Delsarte–Yudin bounds for 150 particles on the sphere S⁶ with the Coulomb repulsion 1/r

N = 150 classical particles lie on the unit sphere in ℝ⁷, and r is the chord between two. The energy E sums 1/r over all 11175 pairs, and E₀ is its minimum.

Bounds are rounded outwards (lower ones down, upper ones up). Gaps come from the printed bounds, and shares of the gap are rounded so that they add up.

With t = x·y = 1 − r²/2, a pair has f(t) = 1/(2 − 2t)^(1/2). The zonal polynomials of S⁶ are P₁ = t, P₂ = (7t² − 1)/6, P₃ = (3t³ − t)/2, P₄ = (33t⁴ − 18t² + 1)/16, P₅ = (143t⁵ − 110t³ + 15t)/48, P₆ = (143t⁶ − 143t⁴ + 33t² − 1)/32, … By the addition theorem, each structure factor S_k = 1 + (1/75) Σ_pairs P_k(t) is a sum of squares. For h = Σ c_k P_k,
E = 11250 c₀ − 75 h(1) + Σ_pairs (f − h) + 75 Σ_(k≥1) c_k S_k,
so E₀ ≥ 11250 c₀ − 75 h(1) if h ≤ f and c₁, c₂, … ≥ 0.

Where should h touch f? The uniform moments are ⟨t^j⟩ = 0, 1/7, 0, 1/21, 0, 5/231, 0, … If S₁ to S_m vanished, a particle's 149 partners would have Σ t^j = 150⟨t^j⟩ − 1 = −1, 143/7, −1, 43/7, −1, 173/77, −1, … up to j = m. Rule m, the Gauss or Radau quadrature for these sums, puts w partners at each root t of a polynomial. As f's derivatives are nonnegative, its Hermite interpolant there is an h ≤ f. Each has c_k ≥ 0, and proves E₀ ≥ 75 Σ w f. The last column is the rule's own 1 + Σ w P_(m+1)(t), which no real configuration can make negative. All entries are calculated from the unrounded t and w.
m | polynomial | t (w) | f(t) | lower bound | S_(m+1)
1 | 149t + 1 | −0.007 (149) | 0.7047 | 7875 | −24
2 | (t + 1)(259t − 34) | −1 (18.17), 0.131 (130.83) | 0.5000, 0.7587 | 8125 | −25
3 | 497t² + 21t − 68 | −0.392 (71.6), 0.349 (77.4) | 0.5994, 0.8766 | 8307.6 | −6.8
4 | (t + 1)(306t² − 47t − 34) | −1 (3.86), −0.265 (84.68), 0.419 (60.46) | 0.5000, 0.6286, 0.9276 | 8343.2 | −6.5
5 | 345t³ + 63t² − 101t − 7 | −0.609 (26.63), −0.068 (80.55), 0.494 (41.83) | 0.5575, 0.6844, 0.9937 | 8364.95 | −1.3
6 | (t + 1)(517t³ + 27t² − 141t − 3) | −1 (0.77), −0.539 (33.57), −0.021 (76.29), 0.508 (38.36) | 0.5000, 0.5701, 0.6997, 1.008 | 8367.41 | 0.83
At m = 7, 209t⁴ + 308t³ − 30t² − 84t − 3 has a root outside (−1, 1). Rule 6 has S₈ = 4.7, S₉ = −0.35, S₁₀ = −0.17, S₁₁ = 0.52, S₁₂ = 2.3.

For an explicit h of degree 5, round the nodes to −0.6, −0.6, −0.1, −0.1, 0.5, 0.5 (doubled where h is tangent). Calculated unrounded and shown to 6 decimals, f's divided differences are
order 0: 0.559017, 0.559017, 0.6742, 0.6742, 1, 1
order 1: 0.174693, 0.230366, 0.306454, 0.543, 1
order 2: 0.111346, 0.152177, 0.394243, 0.761666
order 3: 0.081663, 0.220059, 0.612372
order 4: 0.125815, 0.356648
order 5: 0.209848
h = 0.559017 + 0.174693(t + 0.6) + 0.111346(t + 0.6)² + 0.081663(t + 0.6)²(t + 0.1) + 0.125815(t + 0.6)²(t + 0.1)² + 0.209848(t + 0.6)²(t + 0.1)²(t − 0.5)
= 0.706932 + 0.350016t + 0.247879t² + 0.238918t³ + 0.314678t⁴ + 0.209848t⁵
= 0.757328 + 0.461451 P₁ + 0.35959 P₂ + 0.266893 P₃ + 0.152571 P₄ + 0.070439 P₅.
Here f − h = (t + 0.6)²(t + 0.1)²(t − 0.5)² f⁽⁶⁾(ξ)/720 ≥ 0, h(1) = 2.068272 and E₀ ≥ 8364.8.

Rule 6 violates S₉ ≥ 0. Linear programs go further, with h ≤ f proved in interval arithmetic.
degree | k > 6 held at S_k ≈ 0 | nearest shells t (w) with w ≥ 0.01, uncertified | lower bound | next S_k ≤ −0.002 (k ≤ 22) | seconds
9 | 9 | −0.533 (33.81), −0.019 (75.97), 0.508 (38.26) | 8367.46 | S₁₀ = −0.54 | 0.06
10 | 9, 10 | −0.422 (17.82), −0.009 (73.37), 0.509 (37.87) | 8367.59 | – | 0.06

The best of 409 numerical descents has, numerically, 14 kinds of site, with t from −1 to 0.639. Its verified energy gives 8367.59 ≤ E₀ ≤ 8368.64. Random positions average 8514.3, so the correlation energy (the amount that the upper bound saves) is 145.7. Relative to the correlation energy, the gap is 339% at degree 1, 167% at 2, 42% at 3, 17% at 4, 2.5% at 5, 0.84% at 6, 0.81% at 9 and 0.72% at 10.

Of the remaining gap of 1.05, Σ (f − h) supplies 56.0% (all shares are uncertified, and from unrounded values). Here the trial's pairs are assigned to the relaxed optimum's nearest shell in t:
r | partners, relaxed | partners, trial | share of gap
0.991 | 37.9 | 38.83 | 47.8%
1.421 | 73.4 | 76.09 | 5.3%
1.686 | 17.8 | 10.85 | 0.2%
1.785 | 19.3 | 22.64 | 2.6%
2.000 | 0.65 | 0.59 | 0.1%
The S_k supply 44.0%. Forbidding P_k at degree 10 adds the last column to the relative gap. A 0 means zero within the solvers' tolerance.
k | c_k | relaxed S_k | trial S_k | share of gap | loss
1 | 0.464 | 0 | 3.1×10⁻⁸ | under 0.1% | 1300%
2 | 0.369 | 0 | 4.5×10⁻⁵ | 0.1% | 292%
3 | 0.279 | 0 | 0.00067 | 1.4% | 133%
4 | 0.179 | 0 | 0.011 | 14.7% | 36%
5 | 0.0894 | 0 | 0.0087 | 5.6% | 13%
6 | 0.0252 | 0 | 0.11 | 19.3% | 1.1%
7 | 0 | 1.0 | 1.1 | 0% | 0
8 | 0 | 4.2 | 3.9 | 0% | 0
9 | 0.00465 | 0 | 0.045 | 1.5% | 0.054%
10 | 0.00549 | 0 | 0.035 | 1.4% | 0.093%

No slack term can exceed the gap, so a ground state has every r ≥ 0.33 (by interval bounds on the last f − h; the trial's least is 0.850) and S₁ ≤ 1.05/(75c₁) ≤ 0.031, or |Σx| ≤ 2.2.